One electron in LiH₂⁴⁺, with neighbouring nuclei 0.8 bohr apart

Nuclei of charges 1, 3 and 1 are fixed in that order on a line, 0.8 bohr apart. In atomic units and in the continuum, an electron has h = −∇²/2 − Σ Zₖ/rₖ. Bound its lowest level E.

Final and intermediate bounds are rounded outwards (lower ones down, upper ones up), with their coefficients and those of P rounded in the safe direction. Gaps come from the printed bounds.

1. The united atom. With kinetic shares 1/5, 3/5, 1/5, h is an average of atoms of charge 5, so E ≥ −5²/2 = −12.5.

2. One function on each nucleus. With K = (κ² − ∇²)/2, each 1/rₖ is K/κ on e^(−κrₖ) and at most K/(2κ) on its K-orthogonal complement (Coulomb Sturmians). In K's inner product their normalized overlap is S = (1 + κd)e^(−κd) at distance d. So h's nth level is at least −κ²/2 if Σ Zₖ + λₙ ≤ 2κ, where λₙ is the nth largest eigenvalue of SₖₗZₗ.
At κ = 4.05, S is at most 0.1661 (d = 0.8) and 0.0115 (d = 1.6), and λ₁ is at most the largest row sum with the weights 0.24, 1, 0.24:
nuclei 1 and 3: 1 + (3·0.1661 + 0.24·0.0115)/0.24 ≤ 3.088
nucleus 2: 3 + 0.48·0.1661 ≤ 3.080
As 5 + 3.088 ≤ 2·4.05, E ≥ −4.05²/2 ≥ −8.202.

3. Sharing between pairs of nuclei. Take a charge 1 from each end of 1–2, 2–3, and share the kinetic energy in proportion to charge. That makes h an average of diatomics h′ with charges 5/2 and 5/2, and of atoms of charge 5 with weight 1/5. Let R be a diatomic's length, and r₁ and r₂ the distances to its ends. Put ξ = (r₁ + r₂)/R, η = (r₂ − r₁)/R, x = η² and ψ = (ξ + c)^σ·e^(−pξ)P(x), with σ = 5R/(2p) − 1. Then h′ψ/ψ + 2p²/R² = (GP/P − f)/(2r₁r₂), where y = 1/(ξ + c),
f = σ[2pc + σ + 1 − 2(p(c² − 1) + cσ)y + (σ − 1)(c² − 1)y²] and GP = (1 − x)(p²P − 2P′ − 4xP″) + 4xP′.
By Barta's inequality, P > 0 and GP ≥ P·max f prove that h′ is at least −2p²/R². P comes from the power series, and a polynomial is nonnegative on [0, 1] if its coefficients' running sums are.
R = 0.8, p = 1.49: σ = 4/2.98 − 1 ≈ 0.34228, and c = 0.9 gives f ≤ 1.378 − 0.017y + 0.043y² ≤ 1.381 for 0 < y ≤ 1/1.9. P = 1 + 0.41x + 0.05x² has GP − 1.381P = 0.0191 − 0.016069x + 0.131714x² − 0.111005x³, with running sums 0.0191, 0.003031, 0.134745, 0.02374. So h′ ≥ −2·1.49²/0.8² ≥ −6.938.
Hence E ≥ −0.2·(25/2) − 0.8·6.938 ≥ −8.051.

4. A ball around each nucleus. For any vector field F, −∇² ≥ div F − F². Take F outward, of size Z(1 − x²) with x = r/a, in disjoint balls of radius a, and zero outside. In a ball that leaves the potential −W, with W ≤ Z²(1 − x²)²/2 + 2Zx/a + Σ Zₖ/(dₖ − ax), summed over the other nuclei at distances dₖ. That sum is convex, so it lies below its chord. The resulting quartic is convex for x ≥ 0.6, and below that x² − x⁴/2 ≥ 0.82x². Outside the balls the attraction is harmonic, so it peaks on a surface, where it's below W. Hence E ≥ −max W.
Nuclei 1 and 3, a = 0.28: the chord runs from 3/0.8 + 1/1.6 = 4.375 to 3/0.52 + 1/1.32 ≤ 6.527, so
W ≤ 4.875 + 9.295x − x² + x⁴/2 ≤ max(4.875 + 0.6·9.295 − 0.36·0.82, 13.67) = 13.67.
Nucleus 2, a = 0.52: the chord runs from 2/0.8 = 2.5 to 2/0.28 ≤ 7.143, so
W ≤ 7 + 16.19x − 9x² + 9x⁴/2 ≤ max(7 + 0.6·16.19 − 0.36·7.38, 18.69) = 18.69.
So E ≥ −18.69.

5. A trial state. Put e^(−s) at nucleus 2, with s = 3.1r. Its kinetic energy is (1/2)·3.1², and its potential is 3.1·v(s), with v = 1/s − (1/s + 1)e^(−2s).
Charge 3 at the centre: v = 1.
Charge 2 at distance 0.8: s = 2.48 and v ≥ 0.39338.
So E ≤ (1/2)·3.1² − 3.1·(3 + 2·0.39338) ≤ −6.933.

Result: −8.051 ≤ E ≤ −6.933. Relative to the trial state's total binding, 6.933, the gaps are 80.3% (united atom), 18.3% (Sturmians), 16.1% (pairs of nuclei) and 170% (balls). A Gaussian basis gives −6.971 (uncertified), 1.08 above the lower bound and 0.038 below the upper. The nuclei repel by 6/0.8 + 1/1.6 = 8.125, so the total is at least 0.074, above the −9/2 of separated nuclei.

Second case. Nuclei of charges 1, 3 and 1 are fixed in that order on a line, 2 bohr apart.

1. The united atom. As in the last case.

2. A ball around each nucleus.
Nuclei 1 and 3, a = 0.7: the chord runs from 3/2 + 1/4 = 1.75 to 3/1.3 + 1/3.3 ≤ 2.611, so
W ≤ 2.25 + 3.719x − x² + x⁴/2 ≤ max(2.25 + 0.6·3.719 − 0.36·0.82, 5.469) = 5.469.
Nucleus 2, a = 1.3: the chord runs from 2/2 = 1 to 2/0.7 ≤ 2.858, so
W ≤ 5.5 + 6.474x − 9x² + 9x⁴/2 ≤ max(5.5 + 6.474²/(4·7.38), 7.474) = 7.474.
So E ≥ −7.474.

3. A trial state. Put e^(−s) at nucleus 2, with s = 3r. Its kinetic energy is (1/2)·3², and its potential is 3·v(s), with v = 1/s − (1/s + 1)e^(−2s).
Charge 3 at the centre: v = 1.
Charge 2 at distance 2: s = 6 and v ≥ 0.16665.
So E ≤ (1/2)·3² − 3·(3 + 2·0.16665) ≤ −5.499.

Result: −7.474 ≤ E ≤ −5.499. Relative to the trial state's total binding, 5.499, the gaps are 127% (united atom) and 35.9% (balls). The nuclei repel by 6/2 + 1/4 = 3.25, so the total is at least −4.224, above the −9/2 of separated nuclei.

Third case. Nuclei of charges 1, 3 and 1 are fixed in that order on a line, 3 bohr apart.

1. The united atom. As in the last case.

2. A ball around each nucleus.
Nuclei 1 and 3, a = 1.05: the chord runs from 3/3 + 1/6 ≤ 1.167 to 3/1.95 + 1/4.95 ≤ 1.741, so
W ≤ 1.667 + 2.479x − x² + x⁴/2 ≤ max(1.667 + 0.6·2.479 − 0.36·0.82, 3.646) = 3.646.
Nucleus 2, a = 1.95: the chord runs from 2/3 ≤ 0.6667 to 2/1.05 ≤ 1.905, so
W ≤ 5.1667 + 4.316x − 9x² + 9x⁴/2 ≤ max(5.1667 + 4.316²/(4·7.38), 4.9827) ≤ 5.798.
So E ≥ −5.798.

3. A trial state. Put e^(−s) at nucleus 2, with s = 3r. Its kinetic energy is (1/2)·3², and its potential is 3·v(s), with v = 1/s − (1/s + 1)e^(−2s).
Charge 3 at the centre: v = 1.
Charge 2 at distance 3: s = 9 and v ≥ 0.11111.
So E ≤ (1/2)·3² − 3·(3 + 2·0.11111) ≤ −5.166.

Result: −5.798 ≤ E ≤ −5.166. Relative to the trial state's total binding, 5.166, the gaps are 142% (united atom) and 12.2% (balls). The nuclei repel by 6/3 + 1/6 ≥ 2.166, so the total is at least −3.632, above the −9/2 of separated nuclei.